Ground-state bootstrap of a chain of quartic oscillators

On the whole of ℝ³, with ħ = 1, H = ½(p_x² + p_y² + p_z²) + V and
  V = (x⁴ + y⁴ + z⁴) + 0.5(xy + yz) + 0.1x².
Bound the ground energy E₀ on both sides.

Bounds, including derived ones, are rounded outwards (lower ones down, upper ones up). Widths and growth factors come from the printed numbers, and keep two significant digits.

Expanded, V = x⁴ + y⁴ + z⁴ + 0.1x² + 0.5xy + 0.5yz. The ground state is invariant under (x, y, z) → (−x, −y, −z). The partial derivatives of V are
  V_x = 4x³ + 0.2x + 0.5y
  V_y = 4y³ + 0.5x + 0.5z
  V_z = 4z³ + 0.5y
Stationarity, ⟨[H, O]⟩ = 0, gives
  O = xp_x: ⟨p_x²⟩ = 4⟨x⁴⟩ + 0.2⟨x²⟩ + 0.5⟨xy⟩
  O = yp_y: ⟨p_y²⟩ = 4⟨y⁴⟩ + 0.5⟨xy⟩ + 0.5⟨yz⟩
  O = zp_z: ⟨p_z²⟩ = 4⟨z⁴⟩ + 0.5⟨yz⟩
  O = xp_y − yp_x: −4⟨x³y⟩ + 4⟨xy³⟩ + 0.5⟨x²⟩ − 0.2⟨xy⟩ + 0.5⟨xz⟩ − 0.5⟨y²⟩ = 0
  O = xp_z − zp_x: −4⟨x³z⟩ + 4⟨xz³⟩ + 0.5⟨xy⟩ − 0.2⟨xz⟩ − 0.5⟨yz⟩ = 0
So E₀ = ⟨ε⟩, with ε = 3x⁴ + 3y⁴ + 3z⁴ + 0.2x² + xy + yz.

Every state has ⟨O†O⟩ ≥ 0, and the ground state also has ⟨O†[H, O]⟩ ≥ 0, as O cannot lower its energy. For O = ∂_x + W, with a polynomial W, these are ⟨P⟩ ≥ 0 and ⟨N⟩ ≥ 0, where
  P = xV_x + W² − W_x, N = ½V_xx − 2WV_x + 0.5|∇W|², and likewise in the other variables.

From below:
  O = ∂_x + 1.3x + 0.2y: P₁ = 4x⁴ + 1.89x² + 1.02xy + 0.04y² − 1.3
  O = ∂_y + 0.2x + 1.3y + 0.2z: P₂ = 4y⁴ + 0.04x² + 1.02xy + 0.08xz + 1.69y² + 1.02yz + 0.04z² − 1.3
  O = ∂_z + 0.2y + 1.3z: P₃ = 4z⁴ + 0.04y² + 1.02yz + 1.69z² − 1.3
  ε − 0.5P₁ − 0.5P₂ − 0.5P₃ = x⁴ + y⁴ + z⁴ − 0.765x² − 0.02xy − 0.04xz − 0.885y² − 0.02yz − 0.865z² + 1.95
This equals 1.37 + vᵀGv, where the positive pivots of G's Gaussian elimination show that it is a sum of squares:
  v = (z², yz, y², xz, xy, x², 1), G = [1, 0, −0.02, 0, 0.01, −0.03, −0.4325; 0, 0.04, 0, −0.01, −0.021, 0.011, −0.01; −0.02, 0, 1, 0.021, 0, −0.03, −0.4425; 0, −0.01, 0.021, 0.06, −0.011, 0, −0.02; 0.01, −0.021, 0, −0.011, 0.06, 0, −0.01; −0.03, 0.011, −0.03, 0, 0, 1, −0.3825; −0.4325, −0.01, −0.4425, −0.02, −0.01, −0.3825, 0.58], pivots ≈ 1.0, 0.040, 1.0, 0.057, 0.044, 0.99, 0.015
Hence E₀ ≥ 1.37.

From above:
  O = ∂_x + 2.6x: N₄ = −20.8x⁴ + 4.96x² − 2.6xy + 3.48
  O = ∂_y + 2.7y: N₅ = −21.6y⁴ − 2.7xy + 6y² − 2.7yz + 3.645
  O = ∂_z + 2.7z: N₆ = −21.6z⁴ − 2.7yz + 6z² + 3.645
  −ε − 0.2N₄ − 0.2N₅ − 0.2N₆ = 1.16x⁴ + 1.32y⁴ + 1.32z⁴ − 1.192x² + 0.06xy − 1.2y² + 0.08yz − 1.2z² − 2.154
This equals −3.1 + vᵀGv:
  v = (z², yz, y², xy, x², 1), G = [1.32, 0, −0.05, 0, 0, −0.6; 0, 0.1, 0, 0, 0, 0.04; −0.05, 0, 1.32, 0, −0.03, −0.6; 0, 0, 0, 0.06, 0, 0.03; 0, 0, −0.03, 0, 1.16, −0.596; −0.6, 0.04, −0.6, 0.03, −0.596, 0.946], pivots ≈ 1.3, 0.10, 1.3, 0.060, 1.2, 0.027
Hence E₀ ≤ 3.1.

Give weight 1 to x, y and z and weight 2 to each momentum. Both conditions, for all O up to a total weight, and stationarity, for products of two such O, form a semidefinite program in the moments. Its least and greatest ⟨H⟩ bound E₀, and its duals are checked exactly. The width between the bounds is relative to the zero-point energy, E₀ − min V ≈ 2.10.

constraints | free moments | lower | upper | width | seconds
⟨V⟩ with position moments only | 21 | −0.0753 | none | — | 0.02
weight 2, without ⟨O†[H, O]⟩ ≥ 0 | 18 | 1.42 | none | — | 0.02
weight 2 (13 operators) | 18 | 1.42 | 2.97 | 0.74 | 0.05
weight 3 (32 operators) | 52 | 2.0144 | 2.091 | 0.036 | 0.2
weight 4 (71 operators) | 109 | 2.020483 | 2.0218 | 6.3×10⁻⁴ | 2
weight 5 (140 operators) | 225 | 2.02051163 | 2.0205136 | 9.4×10⁻⁷ | 41

Trial states give E₀ ≤ 2.033 (Hartree product) and E₀ ≤ 2.02051169 (24 oscillator states a variable). The bootstrap's upper bound passes the first at weight 4.

With constraints left out at weight 4, each bound's distance from the opposite end of the best interval, [2.02051163, 2.02051169], grows by the factor in brackets:

restriction | lower | upper
momenta appear in no product | 2.006 (×510) | 2.92 (×700)
no product of two momenta | 2.02026 (×8.8) | 2.0219 (×1.1)
⟨O†O⟩ only without momenta | 1.57 (×16000) | 2.21 (×150)
⟨O†[H, O]⟩ ≥ 0 only to weight 3, stationarity kept | 2.0144 (×210) | 2.091 (×55)
no O of weight 4 acts on z | 2.0184 (×74) | 2.046 (×20)

The same constraints bound other means. The further columns are uncertified.

mean of | certified at weight 4 | a loose optimum at weight 2, without ⟨O†[H, O]⟩ ≥ 0 | Hartree product state
x² | [0.28202, 0.28277] | 0.3904 | 0.28
y² | [0.29083, 0.29175] | 0.42 | 0.29
z² | [0.28874, 0.28963] | 0.41 | 0.29
xy | [−0.02361, −0.02317] | −0.063 | 0 within 10⁻⁴
yz | [−0.02447, −0.02398] | −0.067 | 0 within 10⁻⁴
xz | [0.00267, 0.00313] | 0.015 | 0 within 10⁻⁴
x⁴ | [0.21621, 0.21640] | 0.1524 | 0.21
p_x² | [0.90973, 0.91027] | 0.66 | 0.91

The loose optimum has ⟨x⁴⟩/⟨x²⟩² = 1.00, as if |x| took a single value, while the true ratio is in [2.704, 2.721]. O = −0.69x + y − 0.74z + 0.06x³ − 0.01x²y has zero mean, ⟨O[H, O]⟩ ≤ 0.9773 and ⟨O²⟩ ≥ 0.6326, so E₁ − E₀ ≤ 1.545 (diagonalization gives 1.528). The harmonic approximation min V + ½Σω, with min V ≈ −0.0752 and ω ≈ 1.109, 1.297, 1.686, gives 1.9708, which is provably too low.